Is there a gap in a qutrit chain with the moves 02 ↔ 11 and 12 ↔ 21?

Each site of an infinite chain has the states |0⟩, |1⟩, |2⟩, and H = Σhᵢ, where hᵢ acts on 2 consecutive sites as P₁ + P₂, with orthogonal projectors on
P₁: 2|02⟩ − |11⟩
P₂: 2|12⟩ + |21⟩
Bound Δ, the infimum of the positive spectrum over all finite defects and domain walls between zero-energy states.

All bounds are rounded outwards (lower ones down, upper ones up). The percentage width comes from the printed bounds.

The moves conserve the count N(1) + 2N(2). Up to period 3, the repeating patterns on which no term acts are 0, 2, 01 and 001.

Upper bounds. H maps a finite defect in such patterns only to other shapes and positions of it, and any positive level among these is at least Δ (z is the Bloch phase per step, tried at ±1). A search of hundreds of defects for low levels gave these examples:
- …000 2 000… and …000 11 000… form a closed class, which stays in place. On it 5H = [[4,−2], [−2,1]]. Here there is 1 zero mode, and the next level is 1.
- …000 12 000…, …000 21 000…, …000 111 000… and …000 102 000… form a closed class, which stays in place. On it 5H = [[4,2,0,0], [2,5,−2,0], [0,−2,2,−2], [0,0,−2,4]]. Here there is 1 zero mode, and the next level is (5 − √5)/5 ≤ 0.5528.
- …222 1 222… only hops, in steps of 1. On it 5H = 5 + 2z + 2z⁻¹. At z = −1 this is 1/5.
- …0101 22 0101… reaches 127 shapes. Keeping 3, 10, 40, 127 of them, always adding the narrowest neighbour (widths up to 3, 4, 6, 7), and minimizing ⟨H²⟩/⟨H⟩, which ignores zero modes, gives Δ ≤ 0.668, 0.527, 0.213, 0.188.

On 3 sites, h₁+h₂ splits the strings on which it acts into connected classes:
002 011 (and 2 more with this spectrum): [[4,−2], [−2,1]]/5, eigenvalues 0, 1
012 021 102 111: [[4,2,0,0], [2,5,0,−2], [0,0,4,−2], [0,−2,−2,2]]/5, characteristic polynomial x(x − 1)(5x² − 10x + 4), eigenvalues 0, (5 − √5)/5, 1, (5 + √5)/5
022 112 121 202 211: [[4,−2,0,0,0], [−2,5,2,0,0], [0,2,5,0,2], [0,0,0,4,−2], [0,0,2,−2,2]]/5, characteristic polynomial x(625x⁴ − 2500x³ + 3525x² − 2050x + 404), eigenvalues 0, 0.416, 0.863, 1.14, 1.58
122 212 221: [[4,2,0], [2,5,2], [0,2,1]]/5, eigenvalues 0, 3/5, 7/5

A short certificate, checked exactly, is M = 0.55{h₁,h₂} + 0.45{h₂,h₃} + {h₁,h₃} + ΣᵢΣ_P aᵢ(P) Pᵢ ≥ 0, where h = ΣP:
projector | a₁, a₂, a₃ | 1 − Σa
P₁ | 0.44, 0.44, 0.07 | 0.05
P₂ | 0.2, 0.5, 0.25 | 0.05
The anticommutators have total weight 1 at each distance up to 2, as in H², and farther terms commute and have products ≥ 0. So the translates of M add up to at most H² − 0.05H, and Δ ≥ 0.05.

Lower bounds. Let εₘ be the least nonzero level of m consecutive terms with open ends. Terms more than 1 apart commute, so their products are ≥ 0, and ‖h‖ ≤ 1. Squaring the block and adding its translates, as Knabe did, then gives Δ ≥ (mεₘ − 1)/(m − 1). Gosset and Mozgunov's weights j(m + 1 − j) on the terms give (28/27)(ε₆ − 3/28) at m = 6. More flexibly, a semidefinite program makes Σᵢⱼhᵢhⱼ/(m − |i − j|) − γΣhᵢ/m + Y⊗1 − 1⊗Y ≥ 0 on the block, where Y acts on the excited states of m − 1 terms, within each class of strings that they connect. Over all translates Y cancels and only distant products are missing, so H² ≥ γH and Δ ≥ γ.
m | largest matrix | εₘ ≥ | in the class of | Knabe | Gosset–Mozgunov | unknowns in Y | γ | seconds
2 | 5 | 0.4158 | 022 | none | none | 2 | fails (≈ −0.12) | 0.02
3 | 12 | 0.2812 | 0122 | none | none | 22 | 0.0944 | 0.08
4 | 30 | 0.2255 | 00222 | none | 0.0303 | 177 | 0.124 | 0.3
5 | 76 | 0.1965 | 001222 | none | 0.0586 | 1316 | 0.130 | 2
6 | 196 | 0.1793 | 0002222 | 0.0151 | 0.0748 | – | not run | 0.2

What mattered at m = 5. Each version of that inequality is limited by a worst block state (uncertified), whose products at distance 0, 1, … add up to about the best γ, in units of its energy. With Y = 0 it has 8, 25, 32, 26, 9% of its energy on successive terms, whereas Y forces equal shares.
version | % of its energy in the leading parts of h | products by distance | γ
Y = 0 | P₂: 85, P₁: 15 | 1.0000, −1.0253, 0.0297, 0.0014, 0.0001 | 0.00583
no products beyond distance 1 | P₂: 80, P₁: 20 | 1.0000, −0.9453 | 0.0546
full | P₂: 86, P₁: 14 | 1.000, −0.900, 0.028, 0.002, 0.001 | 0.130

So 0.130 ≤ Δ ≤ 0.188, a width of 31% of the upper bound.